First hole band in a continuum model of twisted bilayer MoSe₂ at 3°, with a 5 meV bias

Take a moiré period of 6.3 nm and a mass of 0.6 mₑ, rounded so that a wave p = (h, j), in reciprocal vectors 60° apart, costs 84|p|² = 84(h² + hj + j²) meV. Summing over g = (1, 0), (−1, 1), (0, −1), and with illustrative couplings, one valley's holes see −30 Σ cos(g·r + 145°) + 2.5 in layer 1 and −30 Σ cos(g·r − 145°) − 2.5 in layer 2. Tunnelling out of layer 2 multiplies by −18 Σ exp(iq·r), over q = (−1/3, −1/3), (2/3, −1/3), (−1/3, 2/3). Bloch vector k has p = k + G + K in layer 1 and k + G − K in layer 2, with K = (1/3, 1/3). G is any reciprocal vector. With bands E₁(k) ≤ E₂(k) ≤ …, bound the first one's width W and the gap Δ = min E₂ − max E₁, and test whether the band is topological.

Bounds not marked as approximate are rounded outwards (lower ones down, upper ones up), scaled squared distances up and margins down. Percentages and bounds on W and Δ come from the printed numbers.

The potential is at least −84.1 and the tunnelling at most 54 in norm, so H ≥ 84|p|² − 138.1. Using that on the waves beyond a cutoff, in the Schur complement, gives a lower matrix to set against Ritz's. At Γ and ±K, combine each wave with its turns by 120°, which takes (1, 0) to (−1, 1), and by 240°, weighted by 1, ωᵐ and ω²ᵐ, with ω = exp(2πi/3). H conserves this rotation index m, and the waves with |p|² ≤ 1/3 give these small matrices:

k | m | layer: diagonal entry | size of coupling | lowest level ≤ | with more waves
Γ | 0 | 1: 28 + 2.5 − 30 cos 145° ≈ 55.07; 2: 28 − 2.5 − 30 cos 145° ≈ 50.07 | 36 | 16.49 | [13.10, 13.11]
Γ | 1 | 1: 28 + 2.5 − 30 cos 265° ≈ 33.115; 2: 28 − 2.5 − 30 cos 265° ≈ 28.115 | 18 | 12.45 | [5.64, 5.65]
Γ | 2 | 1: 28 + 2.5 − 30 cos 25° ≈ 3.31; 2: 28 − 2.5 − 30 cos 25° ≈ −1.69 | 18 | −17.36 | [−20.79, −20.78]
K | 0 | 1: 28 + 2.5 − 30 cos 145° ≈ 55.07; 2: −2.5 | 18√3 | −16.14 | [−26.74, −26.73]
K | 1 | 1: 28 + 2.5 − 30 cos 25° ≈ 3.311 | – | 3.32 | [−10.43, −10.42]
K | 2 | 1: 28 + 2.5 − 30 cos 265° ≈ 33.115 | – | 33.12 | [18.72, 18.73]
−K | 0 | 1: 2.5; 2: 28 − 2.5 − 30 cos 145° ≈ 50.07 | 18√3 | −12.92 | [−22.89, −22.88]
−K | 1 | 2: 28 − 2.5 − 30 cos 25° ≈ −1.689 | – | −1.68 | [−15.04, −15.03]
−K | 2 | 2: 28 − 2.5 − 30 cos 265° ≈ 28.115 | – | 28.12 | [15.35, 15.36]

In the whole zone |k| ≤ 1/√3, and one lower matrix serves for all levels below 0 if the omitted waves lie higher:

waves | omitted waves at least | upper − lower for E₁ and E₂ at the corners
24 | 84(√(13/3) − 1/√3)² − 138.1 ≈ 52 | up to about 3.5
42 | 84(√(19/3) − 1/√3)² − 138.1 ≈ 178 | up to about 0.10
72 | 84(√(31/3) − 1/√3)² − 138.1 ≈ 446 | up to about 0.00043

The rotations and a mirror with complex conjugation leave 1/6 of the zone, a triangle with corners Γ = (0, 0), K′ = (2/3, −1/3) and K = (1/3, 1/3) (K′ is equivalent to −K). Cut it into cells, and let μ ≤ E₁ be the lower matrix's least eigenvalue. For any point c, μ − 84|k − c|² is concave in k, so its least value at the corners bounds the whole cell. With rounded entries, four triangles give E₁ ≥ −29.94:

corners | μ there | c | 84 × squared distance to c | least difference
Γ, (1/3, −1/6), (1/6, 1/6) | −20.79, −21.91, −23.58 | (0.19, 0.04) | 3.81, 2.83, 1.15 | −24.74
(1/6, 1/6), (1/3, −1/6), K | −23.58, −21.91, −26.74 | (0.33, 0.14) | 1.94, 7.82, 3.20 | −29.94
(1/3, −1/6), (1/2, 0), K | −21.91, −23.85, −26.74 | (0.33, 0.14) | 7.82, 2.08, 3.20 | −29.94
(1/3, −1/6), K′, (1/2, 0) | −21.91, −22.89, −23.85 | (0.52, −0.14) | 3.41, 2.57, 1.45 | −25.46

From above, freeze each cell's lowest state at its centre. Its energy is convex in k, so the corners prove E₁ ≤ −15.74:

corners | frozen state's energy there
Γ, (1/3, −1/6), (1/6, 1/6) | −17.84, −19.33, −20.42
(1/6, 1/6), (1/3, −1/6), (1/3, 1/12) | −22.33, −18.26, −23.47
(1/6, 1/6), (1/3, 1/12), K | −22.57, −23.75, −25.32
(1/3, −1/6), K′, K | −18.39, −15.74, −16.47

E₂ is bounded from below like E₁, after adding to the lower matrix a large multiple of the projector on the centre's lowest state, which has rank one. Conversely, E₁ ≤ −26.73208 at K, E₁ ≥ −20.78724 at Γ and E₂ ≤ −15.13694 at (7/12, −1/6), found by the bisection below, so Δ ≤ 5.65030 and W ≥ 5.94484. The slack is the distance to that, as a share of it. Now bisect the worst cell repeatedly, each half keeping its parent's bound if that is better. Here the corner values and distances aren't rounded.

triangles, at most | min E₁ ≥ | max E₁ ≤ | min E₂ ≥ | W ≤ | slack | time
4 | −29.85 | −15.74 | −18.67 | 14.11 | 137% | 0.2 s
16 | −26.75 | −20.12 | −15.65 | 6.63 | 12% | 0.7 s
64 | −26.73220 | −20.78695 | −15.14919 | 5.94525 | 0.0069% | 2.8 s

So 5.94484 ≤ W ≤ 5.94525 and 5.63776 ≤ Δ ≤ 5.65030 meV. The band is isolated, with Δ/W ≥ 0.94, and has m = 2, 0 and 0 at Γ, K and −K. Up to sign, their sum is the Chern number modulo 3, so it isn't zero.

As the bias (half of which is added to layer 1, and half taken from the last layer) varies from its 5 meV, these are the lowest state's m and the least margin by which it lies below the next:

bias | Γ | K | −K
0 | 2, by 18 | 0, by 12 | 0, by 12
5 | 2, by 18 | 0, by 16 | 0, by 7.8
15 | 2, by 23 | 0, by 24 | 1, by 0.31
40 | 2, by 30 | 0, by 46 | 1, by 18
80 | 2, by 32 | 0, by 76 | 1, by 33

So bands 1 and 2 touch at −K between 5 and 15.